The terms of spin 3 of g¹⁰ with a reversed quadrupole force: a test of Hund's first rule by pair counting

Ten electrons occupy the 18 states of one l = 4 shell, without spin–orbit coupling. With n_λ the number of pairs of orbital angular momentum λ,
H = 79 n₀ − 100 n₁ − 46 n₂ − 53 n₃ + 23 n₄ + 31 n₅ + 72 n₆ − 2 n₇ − 38 n₈,
scaled and rounded from Coulomb repulsion on a sphere's surface, with the monopole part dropped and the quadrupole part reversed. Bound E, the lowest of the 27 terms of spin 3, and compare it with the term that Hund's rules pick.

Bounds are rounded outwards (lower ones down, upper ones up), the certificate's collected terms down, and the distance to Hund's term down. Gaps and percentages come from the printed numbers.

Hund's term ⁹G occurs once and contains the determinant with m = 4, …, −4 up and m = 4 down. That has n₀ = 1/9, n₁ = 10/3, n₂ = 5/9, n₃ = 70/9, n₄ = 1, n₅ = 110/9, n₆ = 13/9, n₇ = 50/3 and n₈ = 17/9, so E(⁹G) ≈ −361.56. Likewise m = 4, 3, 2, 1, 0, −1, −2, −3 up and m = 4, 3 down is a ⁷O state with n₀ = 1/9, n₁ = 8/3, n₂ = 61/99, n₃ = 644/99, n₄ ≈ 1.66, n₅ ≈ 10.84, n₆ = 281/99, n₇ ≈ 15.99 and n₈ ≈ 3.78, so, from the unrounded numbers, E ≤ −228.0.

Minimizing ⟨H⟩ over mean n_λ ≥ 0, under conditions that every state obeys, bounds E from below. Of the 45 pairs, spin 3 makes Y = n₁ + n₃ + n₅ + n₇ = S(S + 1)/2 + 3·10·8/8 = 36 triplets. So E ≥ −4014.0, at n₁ = 36 and n₂ = 9. The squares of the charge and spin multipoles of rank k ≤ 8 can't be negative: G_k = 10 + 2 Σ R_k n_λ ≥ 0 and G′_k = 30 + 2 (Σ_(λ odd) − 3 Σ_(λ even)) R_k n_λ ≥ 0, with the 6j symbol R_k = 9(−1)^λ{4 4 λ; 4 4 k}. The eight holes form pairs too. In a channel of w = 2λ + 1 (singlet) or 3(2λ + 1) (triplet) states, reordering the operators counts h_λ = n_λ + w(1 − 2·10/18) ≥ 0 of them, so n₀ ≥ 1/9, n₁ ≥ 1, n₂ ≥ 5/9, n₃ ≥ 7/3, n₄ ≥ 1, n₅ ≥ 11/3, n₆ ≥ 13/9, n₇ ≥ 5 and n₈ ≥ 17/9. With v particles unpaired (the seniority), the quasi-spin Casimir gives n₀ = (10 − v)(10 − v)/36. The levels divide into 8 with v = 6 and 19 with v = 8, so n₀ ≤ 4/9.

Each step imposes the violated condition that raises the bound most. Only the closest runners-up are named, and bounds come from the unrounded minima.
1. G₁ = 10 − (20 n₀ + 19 n₁ + 17 n₂ + 14 n₃ + 10 n₄ + 5 n₅ − n₆ − 8 n₇ − 16 n₈)/10 is −73.7 there. Imposing G₁ ≥ 0 gives E ≥ −2345.0, at n₁ = 532/27, n₇ = 440/27 and n₈ = 9. In its place, G₈ (which was −38) would give −2358.1, G′₈ (which was −55) would give −2752.9 and G₃ (which was −44) would give −3054.2.
2. G₈ = 10 + (24310 n₀ − 19448 n₁ + 12376 n₂ − 6188 n₃ + 2380 n₄ − 680 n₅ + 136 n₆ − 17 n₇ + n₈)/12155 is −21.5 there. Imposing G₈ ≥ 0 gives E ≥ −1557.8, at n₂ ≈ 1.31, n₃ ≈ 22.22, n₇ ≈ 13.78 and n₈ ≈ 7.69. In its place, G₃ (which was −30) would give −1877.2, G′₃ (which was −28) would give −1903.7 and G′₁ (which was −38) would give −2026.6.
3. Imposing n₅ ≥ 11/3 gives E ≥ −1360.9, at n₂ ≈ 0.802, n₃ ≈ 20.81, n₅ = 11/3, n₇ ≈ 11.52 and n₈ ≈ 8.20. In its place, n₆ ≥ 13/9 would give −1368.5.
4. Imposing n₆ ≥ 13/9 gives E ≥ −1171.7, at n₂ ≈ 0.512, n₃ ≈ 20.26, n₅ = 11/3, n₆ = 13/9, n₇ ≈ 12.07 and n₈ ≈ 7.04. In its place, n₄ ≥ 1 would give −1270.3.
5. Imposing n₄ ≥ 1 gives E ≥ −1081.0, at n₂ ≈ 0.0645, n₃ ≈ 19.75, n₄ = 1, n₅ = 11/3, n₆ = 13/9, n₇ ≈ 12.58 and n₈ ≈ 6.49. In its place, G₄ (which was −14) would give −1155.2.
6. G₄ = 10 + (2002 n₀ + 1001 n₁ − 299 n₂ − 949 n₃ − 467 n₄ + 581 n₅ + 721 n₆ − 784 n₇ + 196 n₈)/1001 is −14.6 there. Imposing G₄ ≥ 0 gives E ≥ −1064.1, at n₁ ≈ 7.91, n₂ ≈ 4.40, n₃ ≈ 3.55, n₄ = 1, n₅ = 11/3, n₆ = 13/9, n₇ ≈ 20.88 and n₈ ≈ 2.16. In its place, n₀ ≥ 1/9 would give −1070.4.
7. G₃ = 10 − (770 n₀ + 539 n₁ + 167 n₂ − 191 n₃ − 365 n₄ − 245 n₅ + 119 n₆ + 392 n₇ − 196 n₈)/385 is −18.5 there. Imposing G₃ ≥ 0 gives E ≥ −847.0, at n₁ ≈ 4.53, n₂ ≈ 1.97, n₃ ≈ 8.86, n₄ = 1, n₅ ≈ 7.84, n₆ = 13/9, n₇ ≈ 14.76 and n₈ ≈ 4.58. In its place, n₀ ≥ 1/9 would give −1054.2.
8. Imposing n₀ ≥ 1/9 gives E ≥ −844.3, at n₀ = 1/9, n₁ ≈ 4.49, n₂ ≈ 1.79, n₃ ≈ 9.08, n₄ = 1, n₅ ≈ 7.71, n₆ = 13/9, n₇ ≈ 14.72 and n₈ ≈ 4.65.
Now all 26 hold. For a certificate, subtract the conditions with rounded multipliers, collect terms, and give all 45 pairs the lowest coefficient:
H ≥ H − 14.645 G₁ − 63.319 G₈ − 126.95 h₆ − 99.087 h₄ − 26.487 G₄ − 11.709 G₃ − 24.678 h₀ − 91.623 (Y − 36)
≥ 2422.029 − 72.582 n₀ − 72.582 n₁ − 72.584 n₂ − 72.583 n₃ − 72.584 n₄ − 72.583 n₅ − 72.582 n₆ − 72.584 n₇ − 72.585 n₈
≥ 2422.029 − 45·72.585 ≥ −844.3.

The best S = 3 vector in 28 determinants, with n_λ ≈ 0.19, 3.79, 1.19, 7.32, 1.95, 10.40, 2.02, 14.48, 3.64, gives E ≤ −461.0. Its excess of 383.3 over −844.3 comes from the certificate's terms (multiplier times value in the unrounded state), led by 63.319·1.60 for G₈ (26%), 99.087·0.953 for h₄ (25%), 26.487·2.84 for G₄ (20%), 126.95·0.577 for h₆ (19%) and 11.709·2.38 for G₃ (7%). The linear program (4 ms) leaves a gap of 386% of 99.4, that vector's distance to ⁹G. For O cubic in the fermion operators, O†O + OO† ≥ 0 has no three-body part. These T1 and T2 conditions (0.1 s) raise the bound to −651.2 (gap 191%).
So −289.7 ≤ E − E(⁹G) ≤ −99.4, with the lower bound from the run with T1 and T2, whose own certificate isn't printed. The trial state proves that ⁹G isn't the ground term.

Lower and upper bounds on the lowest term of each spin, measured from ⁹G:
S | how many | linear program | + T1, T2 | at most
4 | 1 | −107.9 | −72.6 | 0.0
3 | 27 | −482.8 | −289.7 | −99.4
2 | 198 | −757.6 | −401.9 | −265.9
1 | 502 | −879.9 | −476.5 | −334.7
0 | 342 | −914.0 | −507.5 | −395.2
⁹G is the only term with S = 4, so that row is exactly 0.
These bounds leave S = 2, 1 or 0 open for the ground state.